Barta bounds for the 4dπ level of He⁺ beside an antiproton at R = 15

An electron in ℝ³ has H = −½Δ − 2/r_A + 1/r_B in atomic units, with A and B fixed 15 apart. With ξ = (r_A+r_B)/15 and η = (r_B−r_A)/15, 4dπ is ρe^(iφ)f(ξ)g(η), in cylindrical ρ and φ, where f has one node and g has one node. We enclose its energy E without any integral.

Bounds are rounded outwards (lower ones down, upper ones up). Gaps come from the printed bounds.

For E = −(2/225)p², 2r_Ar_B(H−E) acts on fg as the sum of
X = −(ξ²−1)∂² − 4ξ∂ + p²(ξ²−1) − 15ξ and Y = −(1−η²)∂² + 4η∂ + p²(1−η²) − 45η.
X's second eigenvalue α and Y's second β grow with p and cancel at 4dπ, so α + β ≥ 0 at some p proves E ≥ −(2/225)p². Barta's inequality, applied between the nodes, keeps them within the ranges of Xf/f and Yg/g for trial functions with the right numbers of nodes. These ratios have poles unless Xf and Yg vanish at the nodes.

From below, take p = 2.776, t = (ξ−1)/(ξ+1) in [0,1), and f = (ξ+1)^(0.7018) e^(−2.776ξ)h(t). Then Xf/f has the term (5.552×2.7018 − 15)ξ ≥ 0.0003936, and the rest is −5.3000 − 1.1943t − [t(1−t)²h″ + (2 − 11.7004t − 1.4036t²)h′]/h. Put h = (t−0.1673)exp(∫v dt) with v = ℓ + (t−0.1673)(−0.0005), where ℓ ≈ −0.0140 has the least degree that makes Xf vanish at 0.1673. That makes the rest
6.6823 − 0.0018t − (4×10⁻⁵)t² + 0.0006t³ − (1×10⁻⁵)t⁴ − (3×10⁻⁷)t⁵,
which runs from 6.6823 at t = 0 to 6.6811 at 1. Adding the ξ term's 0.0003936, α ≥ 6.681.
Put g = (η−0.8051)exp(∫v dη) with v = ℓ + (η−0.8051)(−1.0366 + 0.5736η − 0.1876η²), where ℓ ≈ 4.5769 has the least degree that makes Yg vanish at 0.8051. Then Yg/g = 7.7062 − 45η − 7.7062η² − (1−η²)(27.7850 − 14.7677η + 9.5250η² − 4.2020η³ + 1.0873η⁴ − 0.2719η⁵ + 0.0352η⁶) + 4η(5.4114 − 1.4984η + 0.7246η² − 0.1876η³) − (−13.4428 − 8.0065η + 1.698η² − 1.1472η³ + 0.3752η⁴), the last bracket coming from differentiating the factor (η−0.8051). That is
−6.6360 − 0.5801η + 2.8622η² − 6.5200η³ + 7.3121η⁴ − 3.9301η⁵ + 1.0521η⁶ − 0.2719η⁷ + 0.0352η⁸,
whose turning and end values are 15.9277 at η = −1, −6.6793 at 0.22, −6.6765 at 0.43, −6.6780 at 0.63, −6.6717 at 0.91 and −6.6765 at 1. So β ≥ −6.680, α + β ≥ 0.001, and E ≥ −(2/225)(2.776)² ≥ −0.068500. Here and below, coefficients are shown rounded, but each step and value uses the exact ones.

From above, take p = 2.7665, and f = (ξ+1)^(0.711) e^(−2.7665ξ)h(t). Then Xf/f has the term (5.533×2.711 − 15)ξ ≤ −0.000037, and the rest is −5.35596 − 1.21652t − [t(1−t)²h″ + (2 − 11.644t − 1.422t²)h′]/h. Put h = (t−0.16804)exp(∫v dt) with v = ℓ + (t−0.16804)(−0.0005), where ℓ ≈ −0.01371 has the least degree that makes Xf vanish at 0.16804. That makes the rest
6.57321 − 0.00106t − 0.00042t² + 0.00063t³ − (1×10⁻⁵)t⁴ − (3×10⁻⁷)t⁵,
which runs from 6.57321 at t = 0 to 6.57235 at 1. Adding the ξ term's −0.000037, α ≤ 6.5732.
Put g = (η−0.8055)exp(∫v dη) with v = ℓ + (η−0.8055)(−1.5326 + 2.0495η − 1.3267η²), where ℓ ≈ 4.58752 has the least degree that makes Yg vanish at 0.8055. Then Yg/g = 7.65352 − 45η − 7.65352η² − (1−η²)(30.71261 − 30.83226η + 42.46243η² − 35.30132η³ + 18.16993η⁴ − 8.27372η⁵ + 1.76013η⁶) + 4η(5.82203 − 3.18347η + 3.11816η² − 1.3267η³) − (−14.45570 − 5.07605η + 0.4118η² − 4.099η³ + 2.6534η⁴)
= −8.60339 + 14.19644η − 32.54903η² + 21.04069η³ + 16.33230η⁴ − 27.02760η⁵ + 16.40979η⁶ − 8.27372η⁷ + 1.76013η⁸,
whose turning and end values are −6.58600 at η = −1, −30.71781 at −0.73, −6.58710 at 0.38, −6.68290 at 0.63, −6.57396 at 0.89 and −6.71437 at 1. So β ≤ −6.5739, α + β ≤ −0.0007, and E ≤ −(2/225)(2.7665)² ≤ −0.06803.

At p = 2.776, α's floor 6.681 becomes 0.47 with the node 0.1673 at 0.1573, 4.99 with the node 0.1673 at 0.1773 and 6.682 without the coefficient −0.0005. At p = 2.776, β's floor −6.680 becomes −15.26 with the node 0.8051 at 0.7551, −28.77 with the node 0.8051 at 0.8551, −8.07 without the coefficient −1.0366, −7.34 without the coefficient 0.5736 and −6.81 without the coefficient −0.1876. A floor can rise here because the certificate's numbers were rounded. Without (ξ+1)^(0.7018), Xf/f would fall like −3.896ξ and give no bound.

Tuning p, the nodes and the polynomials in the two exponents, of the listed degrees in t and η, gives these bounds on E. It starts from a fit to the finite-difference results below. The slack is how far the floors lie under α and β at the true p.
degrees | lower | upper | gap/(−E) | slack under α, β | time
1, 1 | −0.0718 | −0.0143 | 84% | 0.0002, 1 | 0.1 s
1, 2 | −0.0689 | −0.0533 | 23% | 0.0002, 0.1 | 0.1 s
2, 3 | −0.0686 | −0.0662 | 3.5% | 2×10⁻⁶, 0.02 | 0.1 s
2, 4 | −0.06849 | −0.06805 | 0.64% | 2×10⁻⁶, 0.005 | 0.1 s
3, 5 | −0.068474 | −0.068375 | 0.14% | <10⁻⁶, 0.001 | 0.2 s
4, 7 | −0.068474 | −0.068461 | 0.019% | <10⁻⁶, 0.001 | 0.2 s
5, 9 | −0.0684710 | −0.0684685 | 0.0037% | <10⁻⁶, 0.003 | 0.3 s

Finite differences, uncertified, give E ≈ −0.0684692 and α = −β ≈ 6.676, with f vanishing at t ≈ 0.167 and g vanishing at η ≈ 0.805.